Order of two Bloch levels at Γ in a tetragonal lattice with space group P4nc

A particle in the infinite continuum has H = −∇² + V, with

V = −2 C₁ + C₂ + 2 C₃
C₁ = cos x cos z + cos y cos z
C₂ = sin 2x sin y − sin x sin 2y
C₃ = cos 2x cos y sin z + cos x cos 2y sin z

The coordinates are the phases bᵢ·r of the cell's reciprocal basis, so ∇² = ∂x² + ∂y² + 1.5∂z², with energies in units of ħ²b₁²/2m. Reciprocal vectors G = (h, j, l) have integer entries, and |G|² = h² + j² + 1.5l².

At Bloch vector k = (0, 0, 0), sector A is odd under (x, y, z) → (−x + π, y + π, z + π) and (y + π, x + π, z + π). Sector B is even under (x + π, −y + π, z + π), and odd under (−x + π, y + π, z + π). Bound their lowest levels, E_A and E_B, and Δ = E_B − E_A.

Bounds are rounded outwards (lower ones down, upper ones up), and each term in a sum's upper bound is rounded up. Percentages and bounds on Δ come from the printed numbers.

Term by term V ≥ −(2×2 + 1×2 + 2×2) = −10, and subdividing the cell proves V ≥ v = −5.66.

Sector A has symmetrized waves of kinetic energy 1, 1.5, 1.5, …, of which nine are needed.

function | kinetic energy t | mean square
f₁ = cos x + cos y | 1 | 1
f₂ = cos z | 1.5 | 1/2
f₃ = cos x cos y cos z | 3.5 | 1/8
f₄ = cos x cos y sin z | 3.5 | 1/8
f₅ = cos 2x cos z + cos 2y cos z | 5.5 | 1/2
f₆ = cos 2x sin z + cos 2y sin z | 5.5 | 1/2
f₇ = cos 2x cos 2y sin z | 9.5 | 1/8
f₈ = sin 3x sin y − sin x sin 3y | 10 | 1/2
f₉ = cos 3x cos y sin z + cos x cos 3y sin z | 11.5 | 1/4

C₁f₁ = f₂ + 2 f₃ + (1/2) f₅
C₂f₁ = (1/2) f₈
C₃f₁ = f₄ + (1/2) f₆ + f₇ + (1/2) f₉
Vf₁ = −2 f₂ − 4 f₃ + 2 f₄ − f₅ + f₆ + 2 f₇ + 0.5 f₈ + f₉

So f₁ has energy θ = 1, and squared couplings (after normalization) w₂ = 2²/2 = 2, w₃ = 4²/8 = 2, w₄ = 2²/8 = 0.5, w₅ = 1²/2 = 0.5, w₆ = 1²/2 = 0.5, w₇ = 2²/8 = 0.5, w₈ = 0.5²/2 = 0.125 and w₉ = 1²/4 = 0.25. W = V − v is nonnegative with mean 5.66 in f₁, so Cauchy–Schwarz gives W ≥ |Wf₁⟩⟨Wf₁|/⟨f₁, Wf₁⟩ (Aronszajn). This rank-one term lifts the lowest level of −∇² + v from −4.66 to at least E, for any E between that and the next level, −4.16, at which Σ w/(t + v − E) ≤ 5.66²/(E + 4.66) − 5.66. At E = −4.2 the left side is 2/0.04 + 2.5/2.04 + 1/4.04 + 0.5/8.04 + 0.125/8.54 + 0.25/10.04 ≤ 50.000 + 1.226 + 0.248 + 0.063 + 0.015 + 0.025 = 51.577 and the right is at least 63.982, so E_A ≥ −4.2. V averages 0 in f₂, so f₁ + u f₂ has energy (1 − 2 u + 0.75 u²)/(1 + 0.5 u²), and u = 1.2 gives E_A ≤ −0.18.

Sector B starts at t = 1, 2, 2.5, …, of which ten are needed.

function | t | mean square
g₁ = sin y | 1 | 1/2
g₂ = sin x cos y | 2 | 1/4
g₃ = cos x sin y sin z | 3.5 | 1/8
g₄ = cos x sin y cos z | 3.5 | 1/8
g₅ = sin 2x | 4 | 1/2
g₆ = sin 2y cos z | 5.5 | 1/4
g₇ = sin 2x cos 2y | 8 | 1/4
g₈ = cos 2x sin 2y sin z | 9.5 | 1/8
g₉ = sin x cos 3y | 10 | 1/4
g₁₀ = cos x sin 3y sin z | 11.5 | 1/8

C₁g₁ = g₄ + (1/2) g₆
C₂g₁ = −(1/2) g₂ + (1/2) g₅ − (1/2) g₇ + (1/2) g₉
C₃g₁ = −(1/2) g₃ + (1/2) g₈ + (1/2) g₁₀
Vg₁ = −0.5 g₂ − g₃ − 2 g₄ + 0.5 g₅ − g₆ − 0.5 g₇ + g₈ + 0.5 g₉ + g₁₀

Here θ = 1, and w₂ = 0.5²/2 = 0.125, w₃ = 1²/4 = 0.25, w₄ = 2²/4 = 1, w₅ = 0.5² = 0.25, w₆ = 1²/2 = 0.5, w₇ = 0.5²/2 = 0.125, w₈ = 1²/4 = 0.25, w₉ = 0.5²/2 = 0.125 and w₁₀ = 1²/4 = 0.25. Now W has mean 5.66, and E = −3.67 lies between −4.66 and −3.66. The sum is 0.125/0.01 + 1.25/1.51 + 0.25/2.01 + 0.5/3.51 + 0.125/6.01 + 0.25/7.51 + 0.125/8.01 + 0.25/9.51 ≤ 12.500 + 0.828 + 0.125 + 0.143 + 0.021 + 0.034 + 0.016 + 0.027 = 13.694, against 5.66²/0.99 − 5.66 ≥ 26.699, so E_B ≥ −3.67. V averages 0 in g₄, so g₁ + u g₄ has energy (1 − u + 0.875 u²)/(1 + 0.25 u²), and u = 0.7 gives E_B ≤ 0.65.

So far −3.49 ≤ Δ ≤ 4.85, which leaves the order open. Now let P project on a sector's n functions of least kinetic energy, listed above or not. Ritz's upper bound ignores the rest. Schur's lower bound keeps the couplings to them, but lowers V to −5.66 among them. Aronszajn's lowers W = V + 5.66 ≥ 0 to WP(PWP)⁻¹PW, and also bounds the second level, which Temple's inequality needs.

sector | n | Ritz (upper) | Schur | Aronszajn | Temple | (upper − best lower)/splitting | time
A | 1 | 1.00 | −4.63 | −4.20 | no bound | 450% | 4 ms
A | 3 | −0.18 | −2.99 | −2.55 | no bound | 205% | 4 ms
A | 8 | −0.72 | −1.26 | −1.16 | −3.32 | 38% | 4 ms
A | 18 | −0.905 | −0.958 | −0.953 | −1.151 | 4.2% | 5 ms
A | 40 | −0.9339 | −0.9397 | −0.9395 | −0.9849 | 0.48% | 8 ms
A | 89 | −0.938424 | −0.938447 | −0.938447 | −0.938848 | 0.0020% | 19 ms
B | 1 | 1.00 | −3.70 | −3.67 | no bound | 404% | 4 ms
B | 4 | 0.77 | −2.62 | −2.34 | no bound | 269% | 4 ms
B | 9 | 0.43 | −0.87 | −0.62 | no bound | 91% | 4 ms
B | 20 | 0.30 | 0.13 | 0.14 | −1.90 | 14% | 6 ms
B | 47 | 0.2226 | 0.2133 | 0.2137 | 0.0118 | 0.77% | 12 ms
B | 104 | 0.21650 | 0.21628 | 0.21628 | 0.20683 | 0.019% | 32 ms
B | 230 | 0.2163260 | 0.2163242 | 0.2163242 | 0.2161940 | 0.00016% | 0.2 s

Hence 1.1547482 ≤ Δ ≤ 1.1547730, and A is lower. Among all the levels at this k (uncertified), E_A is band 2 and E_B is shared by bands 3 and 4.

First-order perturbation theory gives Δ = 0, missing the splitting. Second order gives 1 − 2/0.5 − 2.5/2.5 − 1/4.5 − 0.5/8.5 − 0.125/9 − 0.25/10.5 ≈ −4.319 for A, which is provably too low, by about 293% of |Δ|. For B it gives 1 − 0.125/1 − 1.25/2.5 − 0.25/3 − 0.5/4.5 − 0.125/7 − 0.25/8.5 − 0.125/9 − 0.25/10.5 ≈ 0.096, which is provably too low, by about 10% of |Δ|.

Against E_A ≈ −0.938, at n = 8 the Ritz value, −0.724, is 0.214 too high and the Schur bound, −1.259, is 0.321 too low. The omitted part of the state has mean kinetic energy 8.8 and mean potential −0.9 (uncertified), where the bound assumes −5.66. Giving every omitted function the least of their kinetic energies, 6.5, makes the Schur bound −1.610, which multiplies its error by 2.1. Using the floor −10 instead makes the Schur bound −3.674, which multiplies its error by 8.5.